The best order of 6 unequal ions in a linear harmonic trap

6 classical particles move on the x axis: 1 of kind A (charge q = 1, trap energy 0.5x²), 4 of kind B (charge q = 3, trap energy 0.5x²) and 1 of kind C (charge q = 4, trap energy 0.5x²). A pair at distance r adds qq′/r. Find the order in the ground state, and enclose its energy E₀.

Bounds, including the cost of other orders, are rounded outwards (lower ones down, upper ones up), and the closest rival's energy down and its slack up. Percentages come from the printed bounds.

Clusters first. Write each trap energy as kx²/2. The k total 6, so Lagrange's identity bounds the trap energy below by Σ_pairs kk′r²/12, and each pair can be minimized alone.
pair | number | energy | best r | minimum
AB | 4 | (1/12)r² + 3/r | 2.621 | 1.7171
AC | 1 | (1/12)r² + 4/r | 2.884 | 2.0801
BB | 6 | (1/12)r² + 9/r | 3.78 | 3.5717
BC | 4 | (1/12)r² + 12/r | 4.16 | 4.3267
So E₀ ≥ 47.68. The sum of a triple's three such pair energies has the minimum (certified as below) BAB 7.193 (×6), BAC 8.282 (×4), BBB 11.955 (×4), BBC 13.470 (×6). Each pair lies in 4 triples, and dividing the total by 4 gives E₀ ≥ 51.23. The 15 clusters of 4, divided by 6, give 55.29. The 6 clusters of 5, divided by 4, give 57.96.

In a fixed order each pair energy is convex in x′ − x, so it lies above its tangent at trial positions, a constant force qq′/r². The particles then decouple. With G the net force on one from the others, minimizing kx²/2 − Gx gives E ≥ E_trial − Σ (kx − G)²/(2k) for that whole order. Take BBBABC at −3.95, −2.1, −0.48, 0.64, 1.87, 4.03. For each later particle, a row gives the distance, the pair energy and the force on that particle.
B₁ | 1.85, 4.86486, 2.63 | 3.47, 2.59366, 0.747 | 4.59, 0.65359, 0.142 | 5.82, 1.54639, 0.266 | 7.98, 1.50376, 0.188
B₂ | 1.62, 5.55556, 3.429 | 2.74, 1.09489, 0.4 | 3.97, 2.267, 0.571 | 6.13, 1.95759, 0.319
B₃ | 1.12, 2.67857, 2.392 | 2.35, 3.82979, 1.63 | 4.51, 2.66075, 0.59
A₄ | 1.23, 2.43902, 1.983 | 3.39, 1.17994, 0.348
B₅ | 2.16, 5.55556, 2.572
particle | G | kx | slack
B₁ | −3.973 | −3.95 | 0.00026
B₂ | −2.089 | −2.1 | 6.1×10⁻⁵
B₃ | −0.436 | −0.48 | 0.00097
A₄ | 0.603 | 0.64 | 0.00068
B₅ | 1.878 | 1.87 | 3.2×10⁻⁵
C₆ | 4.017 | 4.03 | 8.5×10⁻⁵
The rows' pair energies sum to 11.16226 + 10.87504 + 9.16911 + 3.61896 + 5.55556, and the trap adds 20.19515. The minimum for BBBABC is therefore in [60.5739, 60.5761].

trial for BBBABC | lower | upper | gap/E₀
equal spacing 1.6 from −4, matched to the equilibrium | 45 | 63 | 30%
equilibrium rounded to 0.1 | 60.37 | 60.60 | 0.38%
equilibrium rounded to 0.01 | 60.5739 | 60.5761 | 0.0036%
equilibrium rounded to 0.001 | 60.575817 | 60.575894 | 0.00013%
Measured from the final upper bound, the cluster bounds leave 21%, 15%, 8.7% and 4.3%.

The closest rival, BBABBC, taken at −3.83, −1.96, −0.73, 0.38, 2.01, 4.14, has the unbalanced forces −0.016, 0.014, 0.022, −0.03, −0.033, 0.034, so it can't go below its energy less its slack, 60.6339 − 0.0021 = 60.6318. Certifying all 15 orders (up to reflection) at their equilibria, in interval arithmetic, took 0.02 s.
rank | order | spacings | E, at least
1 | BBBABC | 1.86, 1.62, 1.11, 1.23, 2.16 | 60.575888
2 | BBABBC | 1.87, 1.23, 1.11, 1.63, 2.14 | 60.6336
3 | BBBBAC | 1.84, 1.61, 1.55, 1.08, 1.80 | 61.94
4 | BBBACB | 1.85, 1.62, 1.13, 1.40, 2.02 | 61.99
5 | BBABCB | 1.87, 1.23, 1.10, 1.81, 1.99 | 62.11
6 | BABBBC | 1.52, 1.06, 1.54, 1.62, 2.13 | 62.11
7 | BBACBB | 1.87, 1.24, 1.24, 1.78, 1.85 | 62.61
8 | BABBCB | 1.52, 1.05, 1.54, 1.80, 1.98 | 63.63
9 | BACBBB | 1.54, 1.17, 1.72, 1.61, 1.83 | 64.02
10 | BABCBB | 1.52, 1.05, 1.70, 1.76, 1.83 | 64.20
11 | ABBBBC | 1.04, 1.56, 1.54, 1.61, 2.12 | 65.40
12 | ACBBBB | 1.14, 1.77, 1.55, 1.60, 1.83 | 66.61
13 | ABBBCB | 1.03, 1.55, 1.54, 1.79, 1.97 | 66.95
14 | ABCBBB | 1.03, 1.70, 1.71, 1.60, 1.82 | 67.47
15 | ABBCBB | 1.03, 1.55, 1.70, 1.75, 1.82 | 67.56
The first equilibrium's energy is at most 60.575889. So 60.575888 ≤ E₀ ≤ 60.575889, and the ground state is BBBABC. Any inequivalent order costs at least 0.057 more, about 0.094% of E₀.